Stark shift of furan-2-carboxamide at 10 kV/cm

Treat furan-2-carboxamide (SMILES NC(=O)c1ccco1), with the dihedral O–C–C–O near 180°, as a rigid rotor with principal axes a, b and c, ignoring nuclear spin and any torsion or inversion (whose tunnelling can average away a component of a real dipole). Its calculated dipole (B3LYP/def2-SVPD) is 2.31 D along the a axis and 2.92 D along the b axis. With no angular momentum about the field, a state is a function of the field's direction n = (x, y, z) in the frame (a, b, c). In GHz, with its rounded rotational constants, a coupling of 0.5034 per D·kV/cm and L = −i n×∇ on the unit sphere,

H = 5.1 L_x² + 1.64 L_y² + 1.24 L_z² − 11.6x − 14.7y.

Bound its lowest eigenvalue E, and how well 10 kV/cm orients the dipole. All claims are about this model, not about experiment.

Bounds, including derived ones and any figure marked "at least", are rounded outwards (lower ones down, upper ones up), and the field term's minimum is rounded down. Gaps and percentages come from the printed bounds.

The field term alone gives E ≥ −18.7257. To use the kinetic energy, take Barta's bound E ≥ min Hψ/ψ with ψ = exp(k·n). The linear part of this local energy is (2.88k_x − 11.6)x + (6.34k_y − 14.7)y, when k_z = 0, and the rest is −5.1(n×k)_x² − 1.64(n×k)_y² − 1.24(n×k)_z². Cancelling the linear part, with k ≈ (4.03, 2.32, 0), proves E ≥ −54.1, worse than before. The better choice k = (1.1, 1, 0) has

Hψ/ψ ≈ −8.432x − 8.36y − 1.24x² + 2.728xy − 1.5y² − 7.084z².

Add 7.09(x² + y² + z² − 1), which is zero, and complete the squares:

5.85(x + 0.2332y − 0.7207)² + 5.272(y − 0.6065)² + 0.0056z² − 12.067.

Done in exact fractions, this gives E ≥ −12.07.

From above, k = (1.5, 1.3, 0) has |⟨n⟩| = coth 2|k| − 1/(2|k|) = 0.7488165, with |k| = 1.984943, and energy (0.7488165/1.984943)(1.44·1.5² + 3.17·1.3² − 11.6·1.5 − 14.7·1.3). Hence E ≤ −10.530.

For a convergent ladder, keep the spherical harmonics up to J, and within the rest replace the field term by its minimum, about −18.7257. That lowers H and leaves only shell J + 1 coupled; higher shells lie above 1.24(J + 2)(J + 3) − 18.7257. At J = 0 the coupled levels solve E = −11.6²/[3(−15.85 − E)] − 14.7²/[3(−12.39 − E)], the rest of shell 1 lies at −11.99, and the bound is the least of all these.

J | lower | Ritz (upper) | gap/|E| | time
0 | −21 | 0 | 198% | 5 ms
1 | −14.8 | −8.6 | 58% | 4 ms
2 | −10.99 | −10.39 | 5.6% | 5 ms
3 | −10.641 | −10.614 | 0.25% | 5 ms
4 | −10.62921 | −10.62847 | 0.0070% | 6 ms
5 | −10.628969 | −10.628955 | 0.00013% | 8 ms
6 | −10.628966 | −10.628965 | 9.4×10⁻⁶% | 10 ms

So the exponentials miss E by 14% from below and 0.93% from above, and the ladder passes them at J = 2 and J = 3. Second-order perturbation theory, −(11.6²/2.88 + 14.7²/6.34)/3 = −26.9, is too low by at least 16. Harmonic libration about the field, with quanta 6.815 and 11.89, gives half their sum less 18.7257, or −9.37, too high by at least 1.2. Taken alone, the dipole along a gives [−6.5706, −6.5705] and the dipole along b gives [−6.8430, −6.8429]; their sum is too low by at least 2.7.

E is concave in the field, and its slope against the relative field is −√(11.6² + 14.7²)⟨cos⟩, for the angle between dipole and field. At 9.9 and 10.1 kV/cm it is at least −10.48923 and −10.76895, against at most −10.62896 midway. So (−10.48923 + 10.62896)/0.01 ≤ √(11.6² + 14.7²)⟨cos⟩ ≤ (−10.62896 + 10.76895)/0.01, and for furan-2-carboxamide ⟨cos⟩ lies in [0.7461, 0.7476]. The last Ritz state has ⟨n⟩ = (0.564, 0.506, 0), uncertified, for a dipole along (0.619, 0.785, 0). The next eigenvalue of this H, 2.88 above E without a field, lies in [−3.193371, −3.193365] by the last row's matrices, which is 7.43559 to 7.43561 above it.

Gaps and ratios use the printed bounds unless stated. Intermediate decimals and uncertified values are each rounded from full precision, but the libration estimate uses the printed ones. The comparisons with E use the table's best bounds, which are tighter than the worked exponentials'.